Completing the square for H₈⁷⁺ as a centred pentagonal bipyramid

Nucleus 1 (charge 1) is at (0,0,0); nuclei 2–6 (charge 1) are at height z = 0, 2 from the z axis, at azimuths 0°, 72°, …, 288°; nucleus 7 (charge 1) is at (0,0,2.4); nucleus 8 (charge 1) is at (0,0,−2.4). They are held fixed. An electron in ℝ³, at distances r₁, …, r₈ from them, has H = −½Δ − 1/r₁ − … − 1/r₈ in atomic units. We bound its ground energy E from below by an inequality that holds point by point.

Bounds are rounded outwards (lower ones down, upper ones up). Gaps, and the percentages of them closed, come from the printed numbers.

For any real vector field F, ‖∇ψ + Fψ‖² ≥ 0 shows that E is at least the infimum of W = V + ½div F − ½|F|², V being H's potential. With unit vectors uᵢ pointing away from the nuclei, div uᵢ = 2/rᵢ. So F = u₁ + u₂ + u₃ + u₄ + u₅ + u₆ + u₇ + u₈ cancels V exactly, but reaches |F| = 8 far away and proves only E ≥ −32.

The point group D₅h makes the sites within {2–6} and {7,8} equivalent. The distances are
site | to 1 | to 2 | to 3 | to 4 | to 5 | to 6 | to 7 | to 8
1 | 0 | 2 | 2 | 2 | 2 | 2 | 2.4 | 2.4
2 | 2 | 0 | 2.35 | 3.80 | 3.80 | 2.35 | 3.12 | 3.12
7 | 2.4 | 3.12 | 3.12 | 3.12 | 3.12 | 3.12 | 0 | 4.8

Keep those cusps but let F = Σ fᵢuᵢ weaken with tᵢ = rᵢ/(rᵢ + 2.5). Then V + ½div F = Σ [(fᵢ − Zᵢ)/rᵢ + ½uᵢ·∇fᵢ], Zᵢ being the charges. Tuning the coefficients, and then searching among round ones nearby, gives
f₁ = 1 − 0.7t₁ + 0.6t₁² + 0.1t₁(t₂+t₃+t₄+t₅+t₆) − 0.2t₁(t₇+t₈),
f₂ = 1 − 2.6t₂ − 2.2t₂² − t₂t₁ + 0.3t₂(t₃+t₆) + 1.4t₂(t₄+t₅) + 0.3t₂(t₇+t₈),
f₇ = 1 − 0.7t₇ − 0.9t₇² − t₇t₁ + 0.7t₇(t₂+t₃+t₄+t₅+t₆) + 0.7t₇t₈,
and the others by symmetry. Far away every t is 1, so Σ fᵢ = 1 + 5×(−0.8) + 2×2.6 = 2.2 and W = −2.42. At some nearer points, in floating point, with W from the two rounded columns before it:
point | all tᵢ | all fᵢ | V + ½div F | ½F² | W
midway 1–2 | 0.29 0.29 0.44 0.53 0.53 0.44 0.51 0.51 | 0.85 0.59 0.15 −0.31 −0.31 0.15 1.24 1.24 | −3.486 | 0.257 | −3.743
midway 2–3 | 0.39 0.32 0.32 0.54 0.59 0.54 0.54 0.54 | 0.82 0.51 0.51 −0.29 −0.63 −0.29 1.22 1.22 | −3.164 | 0.637 | −3.801
midway 1–7 | 0.32 0.48 0.48 0.48 0.48 0.48 0.32 0.59 | 0.86 0.0005 0.0005 0.0005 0.0005 0.0005 1.25 1.21 | −3.066 | 0.332 | −3.398
midway 2–7 | 0.38 0.38 0.48 0.55 0.55 0.48 0.38 0.60 | 0.84 0.35 0.04 −0.33 −0.33 0.04 1.27 1.21 | −2.942 | 0.819 | −3.761
midway 2–4 | 0.20 0.43 0.36 0.43 0.50 0.50 0.50 0.50 | 0.89 0.19 0.42 0.19 −0.12 −0.12 1.28 1.28 | −3.448 | 0.402 | −3.850
At a nucleus W stays finite, but can depend on the direction of approach: −3.70 at 1, −3.65 ± 0.23 at 2 and −2.97 ± 0.87 at 7. The lowest value that a search finds is −3.918, at the distances 0.85, 1.6, 2.4, 2.7, 2.4, 1.6, 3.0, 2.0 from the nuclei. Points prove nothing between them, so interval arithmetic covers space, up to symmetry, with about 30000 boxes, and proves W ≥ −3.92 in all of them and beyond. Hence E ≥ −3.92.

W is concave in the coefficients, so tuning them is a convex problem. The proved floors below come from unrounded coefficients, tuned with a penalty on their size and a margin far away to spare boxes; the last column is the optimum without those, on sample points and uncertified. If ten million boxes give no proof, the penalty is raised, and the table counts only the last try. Gaps are measured from the top of −3.7932 ≤ E ≤ −3.7918, which 20 Sturmian shells give in 2.3 s.
terms in fᵢ | coefficients | E ≥ | gap/(−E) | boxes | time | optimum
tᵢ | 3 | −5.15 | 36% | 2000 | 0.2 s | −5.09
up to tᵢ² | 6 | −4.49 | 18% | 600000 | 1.3 s | −4.45
up to tᵢ⁴ | 12 | −4.01 | 5.8% | 300000 | 1.2 s | −3.99
up to tᵢ², tᵢtⱼ | 15 | −3.89 | 2.6% | 200000 | 2.1 s | −3.824
up to tᵢ³, tᵢtⱼ | 18 | −3.868 | 2.0% | 800000 | 6.7 s | −3.807
up to tᵢ⁴, tᵢtⱼ, tᵢ²tⱼ, tᵢtⱼ² | 39 | −3.828 | 0.95% | 2000000 | 17 s | −3.796

From the optimum −4.45, two more powers of tᵢ close 70% of the gap, and the products tᵢtⱼ instead close 95%. In the second row, 60% of the optimum's Lagrange multipliers sit within 0.125 of {2–6}, where W swings over −3.41 ± 1.04 with the direction. With the products that swing is ± 0.21. Leaving out one product and its symmetric partners lowers the optimum −3.824 to −3.864 for t₁t₂ (2 apart), −3.841 for t₁t₇ (2.4 apart) and −3.831 for t₂t₄ (3.80 apart), but widens the fourth row's optimal gap by under a fifth for t₂t₃ (2.35 apart), t₂t₇ (3.12 apart) or t₇t₈ (4.8 apart).